Weighted clusters for the spin-1/2 Heisenberg model on the floret pentagonal lattice, J = (1, 1, 1)

Spins 1/2 sit on the infinite floret pentagonal lattice (the dual of the tiling 3⁴.6). Its 2D cell has nine sites (A, B1 to B6, C1, C2), and B2(0,−1) is B2 shifted by (0,−1) cells. Each cell's 15 bonds form three symmetry classes:
class 1, J₁ = 1: A–B1, A–B2(0,−1), A–B3, A–B4, A–B5(1,0), A–B6 (making six-arm stars)
class 2, J₂ = 1: B1–B2, B3–B4(−1,−1), B5–B6 (making dimers)
class 3, J₃ = 1: B1–C1, B2–C2, B3–C1(0,−1), B4–C2, B5–C1, B6–C2(−1,−1) (making three-arm stars)
H = Σ J Sᵢ·Sⱼ counts each bond once, with ħ = 1. Bound the ground-state energy per site, e.

Bounds are rounded outwards (lower ones down, upper ones up). Unless stated otherwise, gaps and percentages come from the printed numbers.

Let c₁, c₂, c₃ be the means of ⟨S·S⟩ over each class. Then e = (2/3)c₁ + (1/3)c₂ + (2/3)c₃. Adding angular momenta shows 3c₃ ≥ −5/4 on a three-arm star (C1, B1, B5, B3(0,1)), c₁ + c₂ + c₃ ≥ −5/4 on a three-arm star (B1, A, B2, C1) and 6c₁ ≥ −2 on a six-arm star (A, B1, B3, B4, B6, B2(0,−1), B5(1,0)). Multiplying by 1/9, 1/3 and 1/18 and summing gives e ≥ −0.6667.

Any state bounds e from above. These repeat a unit along the given cell vectors, perhaps with commuting or disjoint gates on top, so that interval arithmetic can evaluate them on the infinite lattice.
optimized unit | repeated by | e ≤
27 unentangled spins | (1,2) (1,−1) | −0.3100
18 spins with 30 commuting gates exp(−iθSᶻSᶻ), one a bond, in local axes | (1,2) (1,0) | −0.4496
one 14-site and one 13-site cluster | (1,3) (1,0) | −0.4490
one 15-site and one 12-site cluster joined by two 4-site, four 3-site and one 2-site gate | (1,2) (1,−1) | −0.4784

For Anderson's cluster bound, spread one cell's total couplings, 6 for c₁, 3 for c₂ and 6 for c₃, over the matching terms in a cluster, to make an operator W. Averaged over its symmetry copies, ⟨W⟩ = 9e in the ground state, so e ≥ λ/9 for its lowest eigenvalue λ. The weights can be tuned, and other terms added with weights that cancel over equivalent places, since neither changes that average. These are five of 46 clusters tried with tuned weights, each the best trade-off of bound and simplicity in its size range, except V, picked as a weaker contrast:
I, B1 with its three neighbours and two further sites: B1, C1, B2, A, C2, B4
II, a class-2 bond with its four neighbours and two further sites: B1, B2, C1, C2, A, A(0,1), B4, B3(0,1)
III, B1 with its three neighbours and seven further sites: B1, C1, B2, A, B5, B6, C2, B4, B3(0,1), A(0,1), B5(1,0)
IV, B1 with its three neighbours and nine further sites: B1, C1, B2, A, B5, B6, C2, B4, B3(0,1), A(0,1), B3, B5(1,0), B2(0,−1)
V, C1 with its three neighbours and nine further sites: C1, B1, B5, B3(0,1), B2, B6, B4(−1,0), A, A(−1,0), A(0,1), C2, C2(−1,0), C2(−1,−1)

The table has certified lower bounds on e, with the number of free weights in brackets. The gap is from a row's best bound to the best trial state's energy, relative to that energy's magnitude, 0.4784.
cluster | sites | bonds by class | equal weights | tuned weights | added pair terms | added four-site terms | gap | seconds
I | 6 | 2+1+3 | −0.6761 | −0.6203 (3) | −0.6078 (5) | none free | 27% | <0.1
II | 8 | 4+1+4 | −0.6206 | −0.6061 (2) | −0.5991 (3) | none free | 25% | 0.2
III | 11 | 6+2+5 | −0.6270 | −0.5637 (10) | −0.5514 (30) | not run | 15% | 0.6
IV | 13 | 8+2+5 | −0.6246 | −0.5552 (12) | −0.5335 (47) | not run | 12% | 9
V | 13 | 6+3+6 | −0.6286 | −0.5744 (2) | −0.5611 (6) | not run | 17% | 3
On IV, tuned weights close 47% of the gap from −0.6246 and added pair terms 15%. The 11 sites of III beat the 13 of V by 0.0097.

Number the sites of IV from 1 to 13. Each row's terms share its weight evenly.
for | terms | equal weight | mean in a ground state of that W | tuned weight
c₁ | 1–4 | 0.75 | −0.058 | 1.87
c₁ | 3–10 | 0.75 | −0.078 | 1.05
c₁ | 4–6 | 0.75 | −0.174 | 0.79
c₁ | 4–8 | 0.75 | −0.112 | 0.79
c₁ | 4–11 | 0.75 | −0.394 | 0.35
c₁ | 4–12 | 0.75 | −0.394 | 0.35
c₁ | 4–13 | 0.75 | −0.394 | 0.35
c₁ | 9–10 | 0.75 | −0.365 | 0.45
c₂ | 1–3 | 1.5 | −0.650 | 2.53
c₂ | 5–6 | 1.5 | −0.631 | 0.47
c₃ | 1–2 | 1.2 | −0.157 | 2.22
c₃ | 2–5 | 1.2 | −0.284 | 1.08
c₃ | 2–9 | 1.2 | −0.524 | 1.01
c₃ | 3–7 | 1.2 | −0.215 | 1.26
c₃ | 7–8 | 1.2 | −0.671 | 0.43
Equal weights let c₃ be −0.671 on 7–8 but −0.157 on the equivalent 1–2. Tuning gives these two terms the weights 0.43 and 2.2, and both means become −0.348 in a mixture of the tuned W's lowest states. For total Sᶻ = 1/2, 3/2, 5/2, 7/2, 9/2, W's lowest levels are −4.9978, −4.9978, −4.9960, −4.8296, −3.0148, and no other sector goes below the least of them. With these rounded weights, interval Cholesky factorization proves W ≥ −4.9978, so e ≥ −0.5554. The table's −0.5552 comes from a separate certificate, with the weights tuned to seven decimals.

That optimum still tells apart operators that the lattice makes equivalent. Added terms equalize the sets (a), (b) and (c) in turn, each the best of up to four tried, using twelve of the 35 further free weights.
set | added terms | mean just before its turn | weight
(a) | S·S on 1–6 | 0.015 | 0.14
(a) | S·S on 1–8 | 0.003 | −0.19
(a) | S·S on 3–9 | −0.032 | −0.47
(a) | S·S on 6–11 | 0.148 | 0.13
(a) | S·S on 8–12 | 0.158 | 0.11
(a) | S·S on 11–13 | 0.250 | 0.14
(a) | S·S on 12–13 | 0.250 | 0.14
(b) | S·S on 2–4 | 0.076 | 0.46
(b) | S·S on 2–10 | −0.007 | −0.44
(b) | S·S on 4–7 | −0.008 | −0.31
(b) | S·S on 7–10 | 0.143 | 0.29
(c) | S·S on 1–5 | 0.106 | 0.27
(c) | S·S on 1–9 | 0.081 | −0.15
(c) | S·S on 3–8 | 0.060 | −0.5
(c) | S·S on 5–9 | 0.194 | 0.38
The 15 earlier weights are now 2.04, 1.08, 0.66, 0.61, 0.51, 0.5, 0.52, 0.08, 2.77, 0.23, 2.48, 1.18, 1.07, 1.18, 0.09. With this rounding, W ≥ −4.8468, so e ≥ −0.5386, a gain of 0.0168. With unrounded weights, the three steps bring 52%, 26% and 22% of the gain. The table's −0.5335 comes from a separate certificate, with all 47 free weights tuned to seven decimals.

The best lower bound is the table's entry for IV with added pair terms, whose certificate isn't printed. So −0.5335 ≤ e ≤ −0.4784, which is 0.1684 to 0.2235 below the unentangled state's −0.3100. Diagonalizing 18 sites with periods (1,2) (1,0) gives an uncertified −0.5122.
uncertified mean | optimum of cluster IV | best trial state | difference × coefficient in e
c₁ | −0.2381 | −0.2002 | 0.0253
c₂ | −0.4340 | −0.4162 | 0.0059
c₃ | −0.3452 | −0.3094 | 0.0239
The last column adds up to 0.0551, which is cluster IV's gap.

Retuning cluster IV, without added terms, at other values of J₂ gives these bounds, beside its uncertified means:
J₂ | e ≥ | c₁ | c₂ | c₃
0.25 | −0.4802 | −0.31 | −0.03 | −0.40
0.5 | −0.4942 | −0.29 | −0.27 | −0.38
0.75 | −0.5213 | −0.28 | −0.37 | −0.37
1.25 | −0.5935 | −0.26 | −0.48 | −0.33
1.5 | −0.6350 | −0.25 | −0.52 | −0.31
2 | −0.7259 | −0.24 | −0.57 | −0.28
Used as a trial state at another J₂, the original ground state has energy e + ((1/3)c₂)(J₂ − 1), which can't be below that row's bound. Since e ≤ −0.4784, J₂ = 2 gives c₂ ≥ (−0.7259 + 0.4784)/(1/3) ≥ −0.743 and J₂ = 0.25 gives c₂ ≤ (−0.4802 + 0.4784)/(−0.25) ≤ 0.008.